Does a stack of three dielectric layers reflect at every angle up to 90°?

An infinite stack of period 1 has thicknesses d = 0.5, 0.3 and 0.2 and permittivities ε = 20, 10 and 5. Let ν be the period over the vacuum wavelength, and λ = (2πν)². Light that has angle θ in vacuum obeys −(p u′)′ = λ w u, with p = 1 and w = ε − sin²θ for TE waves, or p = 1/ε and w = 1 − sin²θ/ε for TM waves. The first gap runs from ν₁ to ν₂. Is any frequency in it for both polarizations and all θ ≤ 90°?

Bounds are rounded outwards (lower ones down, upper ones up). Percentages come from the printed numbers.

As θ grows w falls, so by min–max every edge rises, and only ν₂ at 0° and ν₁ at 90° matter. At 0° the two polarizations have the same bands, so start there with TE. The edges are the two lowest antiperiodic eigenvalues λⱼ = 1/xⱼ, and by Hadamard's theorem the period's transfer matrix has (2 + tr T)/4 = Π(1 − λxⱼ). A layer with r = d/p, m = wd and φ² = λrm multiplies (u, pu′) by [[cos φ, r sin φ/φ], [−λm sin φ/φ, cos φ]]. The running product T is a power series with exact rational coefficients, shown here cut short and rounded:

through layer | r | m | T₁₁ | T₁₂ | T₂₁ | T₂₂
1 | 0.5 | 10 | 1 − 2.5λ + 1.0417λ² | 0.5 − 0.41667λ | −10λ + 8.3333λ² | 1 − 2.5λ + 1.0417λ²
2 | 0.3 | 3 | 1 − 5.95λ + 5.1504λ² | 0.8 − 1.4367λ | −13λ + 20.783λ² | 1 − 4.45λ + 3.6754λ²
3 | 0.2 | 1 | 1 − 8.65λ + 9.9904λ² | 1 − 2.4133λ | −14λ + 28.067λ² | 1 − 5.35λ + 5.5854λ²

The full, unrounded product has
(2 + tr T)/4 ≈ 1 − 3.5 λ + 3.893958 λ² − 1.724293 λ³ + 0.4079197 λ⁴ − 0.05993928 λ⁵ + …

The xⱼ are the Green's operator's eigenvalues, all positive, and Newton's identities give its traces sₙ = Σ xⱼⁿ:
s₁ = Σr Σm/4 = 1×14/4 = 3.5
s₂ ≈ 3.5 s₁ − 3.893958 × 2 ≈ 4.462084
s₃ ≈ 3.5 s₂ − 3.893958 s₁ + 1.724293 × 3 ≈ 7.161320
s₄ ≈ 3.5 s₃ − 3.893958 s₂ + 1.724293 s₁ − 0.4079197 × 4 ≈ 12.09280
s₅ ≈ 3.5 s₄ − 3.893958 s₃ + 1.724293 s₂ − 0.4079197 s₁ + 0.05993928 × 5 ≈ 21.00484

Since x₁ ≤ s₁, ν₁ ≥ 0.0850 (Lyapunov, Krein). The ratio sₙ/sₙ₋₁ bounds x₁ from below, being a weighted mean of the xⱼ. Likewise the roots of (s₃ − xs₂)(s₅ − xs₄) = (s₄ − xs₃)² are Ritz values, and bound x₁ and x₂ from below. From these s₂ to s₅, x² − 2.66395x + 1.56532 ≈ 0, so x₁ ≥ 1.7889 and x₂ ≥ 0.874. Each leaves less of s₅ for the other: x₁⁵ + x₂⁵ ≤ s₅, with x₂ ≤ x₁, gives x₁ ≤ 1.8295 and x₂ ≤ 1.22. The exact traces confirm all four. Without rounding, in terms of ν = 1/(2π√x), and ending at other traces, against a true gap of about 0.036805 (uncertified, from the roots of 2 + tr T):

last trace | ν₁ | ν₂ | share of the gap proved
1 | ≥ 0.0850 | ≥ 0.120 | none
2 | [0.109, 0.141] | ≥ 0.130 | none
3 | [0.114, 0.126] | ≥ 0.132 | 16.3%
4 | [0.1165, 0.1218] | [0.135, 0.289] | 35.9%
5 | [0.1176, 0.1190] | [0.144, 0.171] | 67.9%
6 | [0.11808, 0.11823] | [0.1522, 0.1570] | 92.3%
7 | [0.118130, 0.118144] | [0.15449, 0.15523] | 98.8%
8 | [0.1181351, 0.1181363] | [0.15487, 0.15499] | 99.8%
9 | [0.1181355, 0.1181357] | [0.154930, 0.154947] | 99.97%

For TM at 90°:

through layer | r | m | T₁₁ | T₁₂ | T₂₁ | T₂₂
1 | 10 | 0.475 | 1 − 2.375λ + 0.94010λ² | 10 − 7.9167λ | −0.475λ + 0.37604λ² | 1 − 2.375λ + 0.94010λ²
2 | 3 | 0.27 | 1 − 4.205λ + 3.2498λ² | 13 − 19.497λ | −0.745λ + 1.2461λ² | 1 − 5.48λ + 4.4313λ²
3 | 1 | 0.16 | 1 − 5.03λ + 4.8533λ² | 14 − 26.043λ | −0.905λ + 1.9828λ² | 1 − 7.64λ + 8.0457λ²

The full, unrounded product has
(2 + tr T)/4 ≈ 1 − 3.1675 λ + 3.224746 λ² − 1.308294 λ³ + 0.2837981 λ⁴ − 0.03825514 λ⁵ + …

s₁ = Σr Σm/4 = 14×0.905/4 = 3.1675
s₂ ≈ 3.1675 s₁ − 3.224746 × 2 ≈ 3.583564
s₃ ≈ 3.1675 s₂ − 3.224746 s₁ + 1.308294 × 3 ≈ 5.061438
s₄ ≈ 3.1675 s₃ − 3.224746 s₂ + 1.308294 s₁ − 0.2837981 × 4 ≈ 7.484850
s₅ ≈ 3.1675 s₄ − 3.224746 s₃ + 1.308294 s₂ − 0.2837981 s₁ + 0.03825514 × 5 ≈ 11.36711

From these s₂ to s₅, x² − 2.36710x + 1.25464 ≈ 0, so x₁ ≥ 1.5658 and x₂ ≥ 0.801. Then x₁ ≤ 1.6165 and x₂ ≤ 1.15. The exact traces confirm all four. Without rounding, in terms of ν = 1/(2π√x), and ending at other traces, against a true gap of about 0.03377:

last trace | ν₁ | ν₂ | share of the gap proved
1 | ≥ 0.0894 | ≥ 0.126 | none
2 | [0.115, 0.150] | ≥ 0.137 | none
3 | [0.121, 0.134] | ≥ 0.139 | 14.8%
4 | [0.1237, 0.1303] | [0.141, 0.317] | 31.7%
5 | [0.1251, 0.1272] | [0.148, 0.178] | 61.6%
6 | [0.12583, 0.12608] | [0.1568, 0.1621] | 91.0%
7 | [0.125917, 0.125940] | [0.15923, 0.16002] | 98.6%
8 | [0.1259251, 0.1259271] | [0.15962, 0.15975] | 99.8%
9 | [0.1259258, 0.1259261] | [0.159686, 0.159703] | 99.97%

So ν₁ at 90° lies in [0.1259258, 0.1259261] for TM, and nine traces likewise put it in [0.12155, 0.12156] for TE, against [0.154930, 0.154947] for ν₂ at 0°. Hence 0.1259261 < ν < 0.154930 is in the gap throughout, which is 79% of the gap proved at 0°.